Temple's inequality for a sum of exponentials

(a) A particle in three dimensions has H = −∇² + V with V = −36e^(−r) + e^(−2r) (ħ²/2m = 1). E₀ is its lowest energy. Enclose E₀ from the mean and variance of H in simple states, with a proved bound on the next level.
(b) As in (a), with V = −36e^(−r) + 4e^(−2r).

Bounds are rounded outwards (lower ones down, upper ones up), and energy variances are rounded up. Gaps and percentages come from the rounded numbers as printed.

(a) The ground state has no node, so work among s states. On u = rψ, with u(0) = 0, H acts as −u″ + Vu. Put z = 1 − e^(−r) ∈ (0, 1), so that z′ = 1 − z and V = −35 + 34z + z².

Let E₁ be the bottom of the rest of the spectrum in this sector. The Hulthén potential V₀ = −11/z has levels eₙ = −(11 + (n + 1)²)²/(2n + 2)² while (n + 1)² < 11, and a continuum from −11. Since
  z(V − V₀ − 15/4) = 11 − 155z/4 + 34z² + z³ = (z − 1/2)²(19 + z) + 16(z − 5/8)² ≥ 0
min–max gives E₁ ≥ −225/16 + 15/4 = −165/16.

If E₁ ≥ ρ, then (H − E₀)(H − ρ) ≥ 0, so a state of mean energy η < ρ and variance σ² gives Temple's bounds η − σ²/(ρ − η) ≤ E₀ ≤ η. Take ρ = −165/16.

For u = φ = z e^(−3r/2), (H + 165/4)u = (4/z + 34z + z²)φ. Averaging over the normalized φ², ⟨zⁿ⁺¹⟩/⟨zⁿ⟩ = (n + 3)/(n + 6), so ⟨1/z²⟩ = 10, ⟨1/z⟩ = 5/2, ⟨z⟩ = 1/2, ⟨z²⟩ = 2/7, ⟨z³⟩ = 5/28 and ⟨z⁴⟩ = 5/42. Then
  (u, (H + 165/4)u) = ⟨4/z + 34z + z²⟩ = 10 + 17 + 2/7 = 191/7
  ‖(H + 165/4)u‖² = ⟨16/z² + 272 + 8z + 1156z² + 68z³ + z⁴⟩ = 160 + 272 + 4 + 2312/7 + 85/7 + 5/42 = 32699/42
so η = −165/4 + 191/7 = −391/28 and σ² = 32699/42 − (191/7)² = 10007/294. Thus E₀ ≥ −391/28 − (10007/294)/(−165/16 + 391/28) > −23.29.

For u = (1 + 4z)φ with φ = z e^(−5r/2), (H + 15)u = (−2/z + 127/4 − 127z + 137z² + 4z³)φ. Averaging over the normalized φ², ⟨zⁿ⁺¹⟩/⟨zⁿ⟩ = (n + 3)/(n + 8), so ⟨1/z²⟩ = 21, ⟨1/z⟩ = 7/2, ⟨z⟩ = 3/8, ⟨z²⟩ = 1/6, ⟨z³⟩ = 1/12, ⟨z⁴⟩ = 1/22, ⟨z⁵⟩ = 7/264 and ⟨z⁶⟩ = 7/429. Then
  ‖u‖² = ⟨1 + 8z + 16z²⟩ = 1 + 3 + 8/3 = 20/3
  (u, (H + 15)u) = ⟨−2/z + 95/4 − 371z² + 552z³ + 16z⁴⟩ = −7 + 95/4 − 371/6 + 46 + 8/11 = 217/132
  ‖(H + 15)u‖² = ⟨4/z² − 127/z + 24257/16 − 17225z/2 + 49625z²/2 − 34544z³ + 17753z⁴ + 1096z⁵ + 16z⁶⟩ = 84 − 889/2 + 24257/16 − 51675/16 + 49625/12 − 8636/3 + 17753/22 + 959/33 + 112/429 = 21623/1144
so η = −15 + (217/132)/(20/3) = −12983/880 and σ² = (21623/1144)/(20/3) − (217/880)² < 2.78. Thus E₀ ≥ −12983/880 − 2.78/(−165/16 + 12983/880) > −15.38.

So −15.38 ≤ E₀ ≤ −14.75, a gap of 4.2% of the binding energy. Numerically (uncertified) E₀ ≈ −14.869. On the same scale the lower bounds −23.29 and −15.38 miss it by 57% and 3.4%, and the upper bounds −13.96 and −14.75 by 6.1% and 0.80%. With the numerical E₁ ≈ −5.465 for ρ, the last state would give about −15.053 (uncertified).

(b) Put z = 1 − e^(−r) ∈ (0, 1), so that z′ = 1 − z and V = −32 + 28z + 4z².

The Hulthén potential V₀ = −11/z has levels eₙ = −(11 + (n + 1)²)²/(2n + 2)² while (n + 1)² < 11, and a continuum from −11. Since
  z(V − V₀ − 9/2) = 11 − 73z/2 + 28z² + 4z³ = 4z(z − 1/2)² + 32(z − 75/128)² + 7/512 ≥ 0
min–max gives E₁ ≥ −225/16 + 9/2 = −153/16.

Take ρ = −153/16.

For u = φ = z e^(−3r/2), (H + 153/4)u = (4/z + 28z + 4z²)φ. Averaging over the normalized φ², ⟨zⁿ⁺¹⟩/⟨zⁿ⟩ = (n + 3)/(n + 6), so ⟨1/z²⟩ = 10, ⟨1/z⟩ = 5/2, ⟨z⟩ = 1/2, ⟨z²⟩ = 2/7, ⟨z³⟩ = 5/28 and ⟨z⁴⟩ = 5/42. Then
  (u, (H + 153/4)u) = ⟨4/z + 28z + 4z²⟩ = 10 + 14 + 8/7 = 176/7
  ‖(H + 153/4)u‖² = ⟨16/z² + 224 + 32z + 784z² + 224z³ + 16z⁴⟩ = 160 + 224 + 16 + 224 + 40 + 40/21 = 13984/21
so η = −153/4 + 176/7 = −367/28 and σ² = 13984/21 − (176/7)² = 4960/147. Thus E₀ ≥ −367/28 − (4960/147)/(−153/16 + 367/28) > −22.627.

For u = (1 + 4z)φ with φ = z e^(−5r/2), (H + 14)u = (−2/z + 135/4 − 125z + 116z² + 16z³)φ. Averaging over the normalized φ², ⟨zⁿ⁺¹⟩/⟨zⁿ⟩ = (n + 3)/(n + 8), so ⟨1/z²⟩ = 21, ⟨1/z⟩ = 7/2, ⟨z⟩ = 3/8, ⟨z²⟩ = 1/6, ⟨z³⟩ = 1/12, ⟨z⁴⟩ = 1/22, ⟨z⁵⟩ = 7/264 and ⟨z⁶⟩ = 7/429. Then
  ‖u‖² = ⟨1 + 8z + 16z²⟩ = 1 + 3 + 8/3 = 20/3
  (u, (H + 14)u) = ⟨−2/z + 103/4 + 10z − 384z² + 480z³ + 64z⁴⟩ = −7 + 103/4 + 15/4 − 64 + 40 + 32/11 = 31/22
  ‖(H + 14)u‖² = ⟨4/z² − 135/z + 26225/16 − 17803z/2 + 23391z² − 27920z³ + 9456z⁴ + 3712z⁵ + 256z⁶⟩ = 84 − 945/2 + 26225/16 − 53409/16 + 7797/2 − 6980/3 + 4728/11 + 3248/33 + 1792/429 = 7187/429
so η = −14 + (31/22)/(20/3) = −6067/440 and σ² = (7187/429)/(20/3) − (93/440)² < 2.47. Thus E₀ ≥ −6067/440 − 2.47/(−153/16 + 6067/440) > −14.374.

So −14.374 ≤ E₀ ≤ −13.788, a gap of 4.2% of the binding energy. Numerically (uncertified) E₀ ≈ −13.8526. On the same scale the lower bounds −22.627 and −14.374 miss it by 63% and 3.8%, and the upper bounds −13.107 and −13.788 by 5.4% and 0.47%. With the numerical E₁ ≈ −5.075 for ρ, the last state would give about −14.0721 (uncertified).